The valence population of B in CaB from density matrices under an energy cap

CaB has a bond of 2.69 Å, with z pointing from Ca to B. Ĥ is the Coulomb Hamiltonian of 5 electrons (20 more are frozen) in 8 orbitals: 7σ² 8σ² 3π¹ of Hartree–Fock (ROHF) in cc-pVTZ, and the 5 virtual combinations closest to the ANO-RCC-MB space. Its rounded integrals define a finite-basis problem, not the continuum one. Energies are in mEh, with totals counted from E(ROHF) = −701.277 Eh. The spin-averaged Fock levels are 7σ −507 (84% on B), 8σ −191 (74% on Ca), 3π −90/28, 9σ 35, 4π 70/132 and 10σ 181 (61% on Ca). Percentages are uncertified weights of orbitals on atoms and, below, of vectors in excitations i → a of the ROHF determinant (only the largest are listed).

ψ is the lowest of 252 ²B₁ states (in C₂v), and A is the valence population of B, the number of electrons in its atomic orbitals. Operators are projected on these states. Atomic orbitals are the valence ANO-RCC-MB functions, projected on the active orbitals and Löwdin-orthogonalized. Enclose ⟨A⟩ in ψ by semidefinite programs over the 352 elements of the spin-averaged one- and two-electron density matrices, given the electron number N, the spin S and an upper bound U on the energy. Only the mean of S² is imposed, which is weaker than working in the state of largest S_z. Bounds are rounded outwards. Widths are taken from the printed bounds; other table entries, intermediate steps and diagnostics use unrounded values.

The one-electron matrix of A has the rounded eigenvalues 0 (×4), 1 (×4). Filling the unrounded ones from either end with 3 up spins and 2 down spins gives A₋ = 0 ≤ A ≤ A₊ = 5. Shell by shell, ROHF gives 2×0.8461 (7σ) + 2×0.2574 (8σ) + 0.9495 (3π) ≈ 3.157. Every state has ⟨O†O⟩ ≥ 0 for O ~ aa (D), a†a† (Q) and a†a (G), and ⟨O†O + OO†⟩ ≥ 0 for aaa (T1) and a†aa (T2). For O ~ a†a that keep its spin and spatial symmetry, the eigenstate ψ also obeys 8 Brillouin equations ⟨[Ĥ, O]⟩ = 0 (B) and, being the lowest, stability, ⟨[O†, [Ĥ, O]]⟩ ≥ 0 (St). So ⟨A⟩ lies between the extremes of A over all density matrices that pass these tests and have ⟨Ĥ⟩ ≤ U; no gap is needed. With U = −69.21, from full CI, verified dual solutions give these intervals, whose widths are in units of 0.0370, the distance from ROHF's 3.1565 to the uncertified true 3.1935:
conditions | largest block | seconds | energy ≥ | ⟨A⟩ | width
D and occupations ≤ 2 | 16 | 0.39 | −629 | [1.50, 4.98] | 94
DQ | 16 | 0.46 | −413 | [1.86, 4.01] | 58
DQG | 24 | 1.1 | −95 | [2.76, 3.57] | 22
DQG + B | 24 | 1.1 | −95 | [2.91, 3.40] | 13
DQG + T1 + T2 | 160 | 25 | −77.5 | [2.93, 3.40] | 13
DQG + T1 + T2 + B | 160 | 22 | −77.5 | [3.03, 3.29] | 7.0

B removes 40% of the DQG width. It cannot raise the energy bound, since the relaxed set is closed under orbital rotations. T1 and T2 take the distance from that bound to U from 25.79 to 8.29, for which a square-root law predicts a width of 0.81×√(8.29/25.79) ≈ 0.46; it is 0.47. Keeping occupations between 0 and 2, DQG + B gives [2.68, 3.53] without D, [2.88, 3.48] without Q and [2.08, 3.83] without G.

On states of this N and S, with the squares O†O sorted by O's spin, the DQG certificates read, with rounded multipliers, A − 2.76 ⪰ 0.00796(U − Ĥ) + squares, whose mean in ψ includes 67% from singlet G, 13% from singlet D and 12% from triplet G; and 3.57 − A ⪰ 0.00762(U − Ĥ) + squares, whose mean in ψ includes 52% from singlet G, 18% from triplet G and 12% from singlet Q. DQG's extreme one-electron density matrices (uncertified) differ most in:
element | of A | at the minimum | in ψ | at the maximum
3π (one orbital) | 0.949 | 0.446 | 0.965 | 0.908
8σ–10σ | 0.193 | −0.006 | 0.110 | 0.230
8σ–9σ | 0.354 | −0.023 | 0.087 | 0.187
7σ–10σ | 0.298 | −0.113 | −0.022 | 0.079
The minimum has |⟨[Ĥ, O]⟩| = 160 for the rotation of 7σ into 10σ, and a violated doublet T2 condition, led by a†(3π) a(3π) a(8σ). The maximum has |⟨[Ĥ, O]⟩| = 150 for the rotation of 7σ into 10σ, and a violated doublet T2 condition, led by a†(8σ) a(3π) a(8σ).

Looser caps give these intervals, beside the extremes over genuine states under the same cap:
cap U | all ²B₁ states (uncertified) | DQG | DQG + B | DQG + B + St
none | – | [A₋, A₊] | [0.02, 4.90] | [1.41, 4.04]
0 (ROHF) | [2.52, 3.84] | [2.38, 3.91] | [2.62, 3.61] | [2.62, 3.60]
−63.5 (CISD) | [3.00, 3.39] | [2.71, 3.61] | [2.88, 3.42] | [2.88, 3.42]
−69.21 (full CI) | [3.1896, 3.1974] | [2.76, 3.57] | [2.91, 3.40] | [2.91, 3.40]

Under the ROHF cap, DQG + B gives a narrower interval than perfect knowledge of which density matrices belong to states would. With no cap, B and St leave 53% of DQG's interval, and B alone 98%. Every interval contains the ROHF value, 3.157, so the direction of the correlation shift is not decided. The net charge on B, 3 − ⟨A⟩, lies in [−0.29, −0.03].